Ground state of 16 particles with the Coulomb repulsion 1/r on a cone

16 identical classical particles lie on the cone z = 2ρ, ρ ≤ 1 (ρ is the distance from the z axis). Each of the 120 pairs adds v = 1/r, with r the straight-line distance. Enclose the lowest energy E₀ over all configurations.

Bounds, including the cost of any other n, are rounded outwards (lower ones down, upper ones up). Gaps come from the printed bounds.

The tangent in r² at r = 1.83 gives v ≥ 0.81967 − 0.081587r² (rounded outwards). All points lie in a ball of squared radius 1.5625, so Σ_pairs r² ≤ 400, and E₀ ≥ 65.7. A regular 16-gon at ρ = 1 has the distances 0.39, 0.765, 1.111, 1.414, 1.663, 1.848, 1.962, 2. Unrounded, they give v = 2.56, 1.31, 0.900, 0.707, 0.601, 0.541, 0.510, 0.500, so E₀ ≤ 118.1.

The best of 600 numerical descents (point group Cs), with its particles grouped by place on the meridian, and with distances and energies from the unrounded positions:
particles | ρ | z | azimuths φ (°) | nearest r | Σv within
1 | 0 | 0 | – | 0.489 | 0
1 | 0.219 | 0.438 | 90 | 0.489 | 0
1 | 0.326 | 0.652 | 270 | 0.585 | 0
3 | 0.59 to 0.6 | 1.19 to 1.2 | 90 197 344 | 0.81 to 0.84 | 2.9626
10 | 1 | 2 | 0 36 72 109 145 181 217 253 288 323 | 0.6 to 0.62 | 38.6294
Pairs between rows add 2.0431 (1 with 2), 1.3723 (1 with 3), 2.2479 (1 with 4), 4.4721 (1 with 5), 1.7085 (2 with 3), 3.1378 (2 with 4), 5.3681 (2 with 5), 3.4223 (3 with 4), 5.9083 (3 with 5), 22.9371 (4 with 5). The total, verified and rounded up, gives E₀ ≤ 94.210.

Let K(x, x′) = Σ_m K_m(s, s′) cos m(φ − φ′), s being the place on the meridian. If each K_m is a positive semidefinite form in a few functions of s, then Σ_ij K, with i = j included, is a sum of squares. Subtracting it and sharing the one-body terms among the pairs gives E₀ ≥ 120 min [v − 2K(x, x′) + W(x) + W(x′)] with W = −K(x, x)/15. With functions adapted to the trial configuration above, a semidefinite program picks K at sampled positions, and the minimum is then bounded rigorously on small cells that cover all positions. Its dual, the relaxed optimum, is a pair distribution that no configuration need have. The table gives its (uncertified) particle count and mean z in zones cut midway between the rows above, omitting zones with under 0.01 and merging neighbours whose means nearly coincide. Gaps are relative to 16a|v′(a)| = 25.9, with a = 0.618 the median nearest distance.
functions for m = 0, 1, … | relaxed optimum | lower bound | gap | seconds
4 2 1 | 2.72 at ≈0, 0.4 at 0.69, 1.46 at 1.19, 11.42 at 1.99 | 83.3 | 42% | 4.5
5 3 2 1 1 | 1.61 at ≈0, 0.19 at 0.47, 2.19 at 0.82, 0.78 at 1.16, 11.23 at 1.99 | 90.92 | 13% | 5.4
7 5 4 3 2 1 1 | 1.22 at ≈0, 0.35 at 0.48, 1.64 at 0.68, 2.1 at 1.14, 10.69 at 2 | 93.523 | 2.7% | 6.3
10 8 7 5 4 3 3 2 1 1 | 1.02 at ≈0, 1.14 at 0.46, 0.78 at 0.73, 2.67 at 1.14, 10.39 at 2 | 94.100 | 0.42% | 11
13 11 10 8 7 6 5 5 4 3 2 2 1 1 | 1 at ≈0, 1.11 at 0.45, 0.84 at 0.72, 2.67 at 1.15, 10.38 at 2 | 94.120 | 0.35% | 16

A harmonic costs nothing on a thin ring where its own sum vanishes. On the trial's largest row, the unrounded angles give Σ_ij cos m(φ − φ′) = 0.003, 0.002, 0.01, 0.0007, 0.0002, 0.002, 0.03, 0.03, 0.28, 99.09, 0.37, 0.08, 0.14 for m = 1 to 13. Of the best kernel's gap of 0.090 (with shares from unrounded values), 43% is the trial's Σ_ij K, led by m = 0 (31%) and m = 2 (8%). Passing from sampled positions to whole cells loses 35%, and the rest is pairs above the minimum.

The number n of particles with z < 1.625 is 6 in the trial and 5.62 in the best kernel's relaxed optimum. Once n is fixed, pairs with two, one or no particles there can have separate minima. For n = 6 a new kernel gives 15 × 0.81224 + 60 × 0.787366 + 45 × 0.772674 ≥ 94.195. One more kernel is made for n = 0 to 5 together and one for n = 7 to 16 together (47 s in all), and each n takes the best bound from any kernel, the earlier ones included:
n | E, at least
0 to 3 | 95.344
4 | 94.880
5 | 94.293
6 | 94.195
7 | 94.839
8 | 95.845
9 to 16 | 96.849
Every ground state thus has n = 6, and any other n costs at least 0.083 more. In all, 94.195 ≤ E₀ ≤ 94.210, a gap of 0.058% against the tangent's 110%.